An exciton in a trap: a moment bootstrap for the energy, and which identities to add

Particles 1 and 2 move with masses 1 and 4 and charges −1 and 1, around a fixed centre. The distances of 1 and 2 from the centre are a and b, and from each other u. Throughout, ∇² stands for Σ∇ᵢ²/mᵢ and ∇f·∇g for Σ∇ᵢf·∇ᵢg/mᵢ, summed over the moving particles. Harmonic traps of frequencies 0.4 and 0.15 pull 1 and 2 towards the centre. E is the ground-state energy. In units with ħ = 1, in which the Coulomb energy of unit charges at unit distance is 1,
  H = −∇²/2 + V, with V = −1/u + 2a²/25 + 9b²/200.
A large variational calculation gives E ≈ 0.087670 (computed). The task is to prove a lower bound without a basis set.

The configurations are |a − b| ≤ u ≤ a + b. The cosines of the triangle's angles at 1, 2 and the centre are c₁ = (a² + u² − b²)/(2au), c₂ = (b² + u² − a²)/(2bu) and c = (a² + b² − u²)/(2ab). The lowest state is unique and has no nodes, so it is a function of a, b and u. With Δ = ∇²,
  |∇a|² = 1, |∇b|² = 1/4, |∇u|² = 5/4, ∇a·∇b = 0, ∇a·∇u = c₁, ∇b·∇u = c₂/4, Δa = 2/a, Δb = 1/(2b), Δu = 5/(2u).

Let ψ be the lowest state, ⟨X⟩ the mean of X with weight |ψ|², and g = ∇ ln ψ. For any function f, ⟨f(H − E)⟩ = 0, which after integrating by parts reads
  ⟨f|g|²/2 + f(V − E) − Δf/4⟩ = 0.
For any vector field Y, integrating by parts gives
  ⟨Y·g + div Y/2⟩ = 0,
where div(h∇v) = ∇h·∇v + hΔv. Here Y and ∇f must stay bounded near the charges, have no jumps, and grow at most like a power, so that no boundary term is left. The bootstrap keeps a few of these identities, forgets that they come from a wave function, and allows any probability distribution of the configuration and of g that satisfies them. The bound is the lowest energy of any allowed distribution. An identity that this distribution already satisfies can't improve it alone. One that it violates may not either, if other distributions tie with it. To prove a bound, add the identities with multipliers, so that f and Y become sums, and κ multiplies the virial theorem, ⟨|g|²/2 − V′/2⟩ = 0, where V′ is the derivative of V with respect to a dilation, which multiplies each term by its degree in length. Completing the square in g gives
  ⟨f(V − E) − κV′/2 − Δf/4 + div Y/2 − |Y|²/(2(f + κ))⟩ ≤ 0, provided that f ≥ 0 and f + κ ≥ 0.
So if the function in these brackets is nowhere negative with E₀ in place of E, then (E − E₀)⟨f⟩ ≥ 0, and E ≥ E₀. “Proved” means that this was verified rigorously for all configurations by Bernstein subdivision. Proved bounds are rounded down, and the gaps and their percentages come from the bounds and E as printed. Limits are for ε → 0⁺, and a vanishing probability can still add to a mean that is large there. The distributions are rounded, so they meet even the kept identities only to within about 3% of their terms.

Each round scans a list of 29 simple identities for single additions, taking each f with its matching Y. It also looks for groups, by adding all the identities up to some degree and, if they gain, dropping the least useful in turn. It sets aside additions that gain too little, are numerically doubtful, or would bring more than 8 new identities or 20 in all. Of the rest it keeps the one with the largest estimate of ln(old gap/new gap)/(n + 1), even if another has a better bound. Here n is the number of identities added, and the gap is to the computed E. Any other additions shown are picked afterwards, and only if their bounds are worse and don't nearly tie. The tests on the distributions also come afterwards, and play no part in the choice.

Start with (1), (2), (3) and (4):
  (1) f = 1: ⟨|g|²⟩/2 − ⟨1/u⟩ + 2⟨a²⟩/25 + 9⟨b²⟩/200 − E = 0.
  (2) Y = ∇a: ⟨∇a·g⟩ + ⟨1/a⟩ = 0.
  (3) Y = ∇b: ⟨∇b·g⟩ + ⟨1/b⟩/4 = 0.
  (4) Y = ∇u: ⟨∇u·g⟩ + 5⟨1/u⟩/4 = 0.
With f = 1 and Y = 0.2∇a + 0.3∇b + 0.8∇u, E ≥ −0.26 is proved, which leaves a gap of 0.35 to the computed E.
The allowed distribution with the lowest energy is about this one (computed), which no wave function has:
  probability 1 at a = 1.03, b = 0.92, u = 1.95 (in line on opposite sides of the centre), with g = −0.2∇a − 0.3∇b − 0.8∇u
  probability 0.48ε at a = 1, b = 1 + ε, u = ε (particles 1 and 2 together), with g = −0.2∇a − 0.3∇b − 0.8∇u

Round 1. Some of the candidate identities, tested on this distribution with E = −0.26:
  (5) Y = a∇b: ⟨a∇b·g⟩ + ⟨a/b⟩/4 = 0.
    Here the left side is −0.283 + 0.280 ≈ −0.003.
  (6) Y = u∇u: ⟨u∇u·g⟩ + 15/8 = 0.
    Here the left side is −2.49 + 1.88 ≈ −0.61.
  (7) Y = b∇b: ⟨b∇b·g⟩ + 3/8 = 0.
    Here the left side is −0.253 + 0.375 ≈ 0.122.
  (8) Y = a∇a: ⟨a∇a·g⟩ + 3/2 = 0.
    Here the left side is −1.03 + 1.50 ≈ 0.47.
  (9) Y = b∇a: ⟨b∇a·g⟩ + ⟨b/a⟩ = 0.
    Here the left side is −0.920 + 0.893 ≈ −0.027.
Adding identities to those kept so far would give (computed):
  (5): no gain (meaning under about 1% of what is left to gain)
  (6), (7) and (8): E ≥ 0.02
  (9): no gain
Keep (6), (7) and (8). Leaving one of them out would give, for example (computed):
  (6) and (8) alone: E ≥ −0.07
  (6) and (7) alone: E ≥ −0.12
With f = 1 and Y = 0.3a∇a + (0.01 + 0.63b)∇b + (0.804 − 0.09u)∇u, E ≥ 0.019 is proved, which leaves a gap of 0.069.

Round 2. Some of the candidate identities:
  (10) f = u: ⟨u|g|²⟩/2 − 5⟨1/u⟩/8 − 1 + 2⟨a²u⟩/25 + 9⟨b²u⟩/200 − E⟨u⟩ = 0.
  (11) Y = u∇a: ⟨u∇a·g⟩ + ⟨u/a⟩ + ⟨c₁⟩/2 = 0.
  (12) Y = u∇b: ⟨u∇b·g⟩ + ⟨u/b⟩/4 + ⟨c₂⟩/8 = 0.
  (13) f = b: ⟨b|g|²⟩/2 − ⟨1/b⟩/8 − ⟨b/u⟩ + 2⟨a²b⟩/25 + 9⟨b³⟩/200 − E⟨b⟩ = 0.
  (14) Y = b∇u: ⟨b∇u·g⟩ + 5⟨b/u⟩/4 + ⟨c₂⟩/8 = 0.
  (15) Y = a∇u: ⟨a∇u·g⟩ + 5⟨a/u⟩/4 + ⟨c₁⟩/2 = 0.
  (16) f = a: ⟨a|g|²⟩/2 − ⟨1/a⟩/2 − ⟨a/u⟩ + 2⟨a³⟩/25 + 9⟨ab²⟩/200 − E⟨a⟩ = 0.
Adding identities to those kept so far would give (computed):
  (10), (11) and (12): E ≥ 0.043
  (9), (13) and (14): no gain
  (13) and (15): E ≥ 0.055
  (5), (15) and (16): E ≥ 0.039
Keep (13) and (15). Leaving one of them out would give, for example (computed):
  (15) alone: E ≥ 0.035
  (13) alone: no gain
With f = 1 + 0.075b and Y = (0.022 + 0.32a)∇a + (0.06 + 0.77b)∇b + (0.8 + 0.06a − 0.13u)∇u, E ≥ 0.054 is proved, which leaves a gap of 0.034.
The allowed distribution with the lowest energy is about this one (computed), which no wave function has:
  probability 0.464 at a = 1, b = 1.54, u = 1.82 (89° apart as seen from the centre), with g = −0.31∇a − 1.12∇b − 0.559∇u
  probability 0.41 at a = 2.08, b = 0.81, u = 1.27 (in line on the same side of the centre), with g = −0.648∇a − 0.645∇b − 0.716∇u
  probability 0.087 at a = 0.53, b = 2.13, u = 1.6 (in line on the same side of the centre), with g = −0.17∇a − 1.47∇b − 0.538∇u
  probability 0.039 at a = 1.65, b = 0.62, u = 1.85 (99° apart as seen from the centre), with g = −0.526∇a − 0.514∇b − 0.629∇u
  probability 0.3ε at a = 0.5, b = 0.5 + ε, u = ε (particles 1 and 2 together), with g = −0.18∇a − 0.429∇b − 0.8∇u
  probability 0.019ε at a = 4, b = 4 + ε, u = ε (particles 1 and 2 together), with g = −∇a − 2.42∇b − 0.8∇u

Round 3. Some of the candidate identities, tested on this distribution with E = 0.054:
  (17) The virial theorem, from ⟨[H, G]⟩ = 0 for the generator G of dilations: ⟨|g|²⟩/2 − ⟨1/u⟩/2 − 2⟨a²⟩/25 − 9⟨b²⟩/200 = 0.
    Here the left side is 0.751 − 0.486 − 0.189 − 0.080 ≈ −0.004.
  (9) as above.
    Here the left side is −0.85 + 1.24 ≈ 0.39.
  (18) Y = bu∇a: ⟨bu∇a·g⟩ + ⟨bu/a⟩ + ⟨bc₁⟩/2 = 0.
    Here the left side is −1.31 + 2.09 + 0.28 ≈ 1.06.
  (16) as above.
    Here the left side is 1.16 − 0.42 − 1.22 + 0.35 + 0.09 − 0.08 ≈ −0.12.
  (5) as above.
    Here the left side is −0.205 + 0.370 ≈ 0.165.
  (10) as above.
    Here the left side is 1.15 − 0.61 − 1.00 + 0.27 + 0.14 − 0.09 ≈ −0.14.
  (11) as above.
    Here the left side is −1.25 + 1.40 + 0.30 ≈ 0.45.
  (12) as above.
    Here the left side is −0.410 + 0.343 + 0.010 ≈ −0.057.
Adding identities to those kept so far would give (computed):
  (17): no gain
  (9): E ≥ 0.058
  (18): E ≥ 0.063
  (5) and (16): E ≥ 0.057
  (10), (11) and (12): E ≥ 0.062
Keep (18). With f = 1 + 0.067b and Y = (0.002 + 0.324a + 0.016bu)∇a + (0.04 + 0.8b)∇b + (0.8 + 0.054a − 0.13u)∇u, E ≥ 0.062 is proved, which leaves a gap of 0.026.
The allowed distribution with the lowest energy is about this one (computed), which no wave function has:
  probability 0.689 at a = 1.42, b = 1.44, u = 1.8 (78° apart as seen from the centre), with g = −0.459∇a − 1.09∇b − 0.586∇u
  probability 0.22 at a = 2.13, b = 1.05, u = 1.08 (in line on the same side of the centre), with g = −0.664∇a − 0.822∇b − 0.724∇u
  probability 0.068 at a = 0.27, b = 0.5, u = 0.23 (in line on the same side of the centre), with g = −0.088∇a − 0.426∇b − 0.759∇u
  probability 0.023 at a = 1.8, b = 0.08, u = 1.88 (in line on opposite sides of the centre), with g = −0.584∇a − 0.1∇b − 0.649∇u
  probability 0.041ε at a = 4, b = 4 + ε, u = ε (particles 1 and 2 together), with g = −1.02∇a − 2.56∇b − 0.801∇u
  probability 0.041ε at a = 0.5, b = 0.5 + ε, u = ε (particles 1 and 2 together), with g = −0.16∇a − 0.426∇b − 0.8∇u

Round 4. Some of the candidate identities, tested on this distribution with E = 0.062:
  (19) f = au: ⟨au|g|²⟩/2 − 5⟨a/u⟩/8 − ⟨u/a⟩/2 − ⟨a⟩ − ⟨c₁⟩/2 + 2⟨a³u⟩/25 + 9⟨ab²u⟩/200 − E⟨au⟩ = 0.
    Here the left side is 1.85 − 0.79 − 0.53 − 1.51 − 0.30 + 0.49 + 0.19 − 0.15 ≈ −0.75.
  (20) Y = au∇a: ⟨au∇a·g⟩ + 3⟨u⟩/2 + ⟨ac₁⟩/2 = 0.
    Here the left side is −2.25 + 2.31 + 0.55 ≈ 0.61.
  (21) Y = au∇b: ⟨au∇b·g⟩ + ⟨au/b⟩/4 + ⟨ac₂⟩/8 = 0.
    Here the left side is −0.672 + 0.672 + 0.027 ≈ 0.027.
  (22) Y = au∇u: ⟨au∇u·g⟩ + 15⟨a⟩/8 + ⟨uc₁⟩/2 = 0.
    Here the left side is −2.90 + 2.83 + 0.52 ≈ 0.45.
  (14) as above.
    Here the left side is −1.53 + 1.37 + 0.04 ≈ −0.12.
  (17) as above.
    Here the left side is 0.767 − 0.488 − 0.197 − 0.076 ≈ 0.006.
Adding identities to those kept so far would give (computed):
  (19), (20), (21) and (22): E ≥ 0.0812
  (14): E ≥ 0.0648
  (17): no gain
Keep (19), (20), (21) and (22). Leaving one of them out would give, for example (computed):
  (19), (20) and (21) alone: E ≥ 0.0802
With f = 1 + 0.017b + 0.0096au and Y = (0.002 + 0.256a + 0.06au + 0.003bu)∇a + (0.009 + 0.772b + 0.0008au)∇b + (0.8008 + 0.02a − 0.0923u − 0.015au)∇u, E ≥ 0.0808 is proved, which leaves a gap of 0.0069.
The allowed distribution with the lowest energy is about this one (computed), which no wave function has:
  probability 0.608 at a = 1.59, b = 1.49, u = 1.84 (73° apart as seen from the centre), with g = −0.563∇a − 1.1∇b − 0.588∇u
  probability 0.33 at a = 1.36, b = 0.98, u = 0.68 (28° apart as seen from the centre), with g = −0.397∇a − 0.747∇b − 0.733∇u
  probability 0.033 at a = 0.67, b = 0.92, u = 0.25 (in line on the same side of the centre), with g = −0.18∇a − 0.707∇b − 0.775∇u
  probability 0.029 at a = 3.68, b = 0.37, u = 3.99 (145° apart as seen from the centre), with g = −1.59∇a − 0.27∇b − 0.25∇u
  probability 0.23ε² at a = ε + ε², b = ε², u = ε (both at the centre, in line on the same side of the centre), with g = −0.002∇a − 0.009∇b − 0.801∇u
  probability 0.23ε at a = ε, b = 0.94 + ε, u = 0.94 (particle 1 at the centre, in line on the same side of the centre), with g = −0.0046∇a − 0.723∇b − 0.703∇u
  probability 0.021ε² at a = ε, b = ε + ε², u = ε² (both at the centre, in line on the same side of the centre), with g = −0.002∇a − 0.009∇b − 0.801∇u

Round 5. Some of the candidate identities, tested on this distribution with E = 0.0808:
  (16) as above.
    Here the left side is 1.29 − 0.46 − 1.30 + 0.38 + 0.12 − 0.12 ≈ −0.09.
  (17) as above.
    Here the left side is 0.782 − 0.488 − 0.204 − 0.076 ≈ 0.014.
  (14) as above.
    Here the left side is −1.55 + 1.37 + 0.04 ≈ −0.14.
Adding identities to those kept so far would give (computed):
  (16): E ≥ 0.0827
  (17): E ≥ 0.0812
  (14): E ≥ 0.0815
Keep (16). With f = 1 − 0.018a + 0.018b + 0.0145au and Y = (−0.00488 + 0.252a + 0.06au + 0.0034bu)∇a + (0.0093 + 0.764b + 0.001au)∇b + (0.8013 + 0.008a − 0.093u − 0.01au)∇u, E ≥ 0.0825 is proved, which leaves a gap of 0.0052.

Round 6. Some of the candidate identities:
  (23) f = u²: ⟨u²|g|²⟩/2 − 15/8 − ⟨u⟩ + 2⟨a²u²⟩/25 + 9⟨b²u²⟩/200 − E⟨u²⟩ = 0.
  (24) Y = u²∇u: ⟨u²∇u·g⟩ + 5⟨u⟩/2 = 0.
  (25) f = bu: ⟨bu|g|²⟩/2 − 5⟨b/u⟩/8 − ⟨u/b⟩/8 − ⟨b⟩ − ⟨c₂⟩/8 + 2⟨a²bu⟩/25 + 9⟨b³u⟩/200 − E⟨bu⟩ = 0.
Adding identities to those kept so far would give (computed):
  (17): E ≥ 0.0828
  (10), (17), (23), (24) and (25): E ≥ 0.0845
  (5): E ≥ 0.0828
Keep (10), (17), (23), (24) and (25). Leaving one of them out would give, for example (computed):
  (10), (17), (23) and (24) alone: E ≥ 0.0836
  (10), (23), (24) and (25) alone: E ≥ 0.0842
With f = 1 − 0.015a + 0.016b + 0.05u + 0.008au − 0.007bu + 0.007u², Y = (−0.0032 + 0.2656a + 0.065au + 0.0012bu)∇a + (0.008 + 0.814b)∇b + (0.8371 + 0.0057a − 0.0766u − 0.006au + 0.006u²)∇u and κ = 0.03, E ≥ 0.0843 is proved, which leaves a gap of 0.0034.

With 20 identities, the gap is 0.97% of the first one.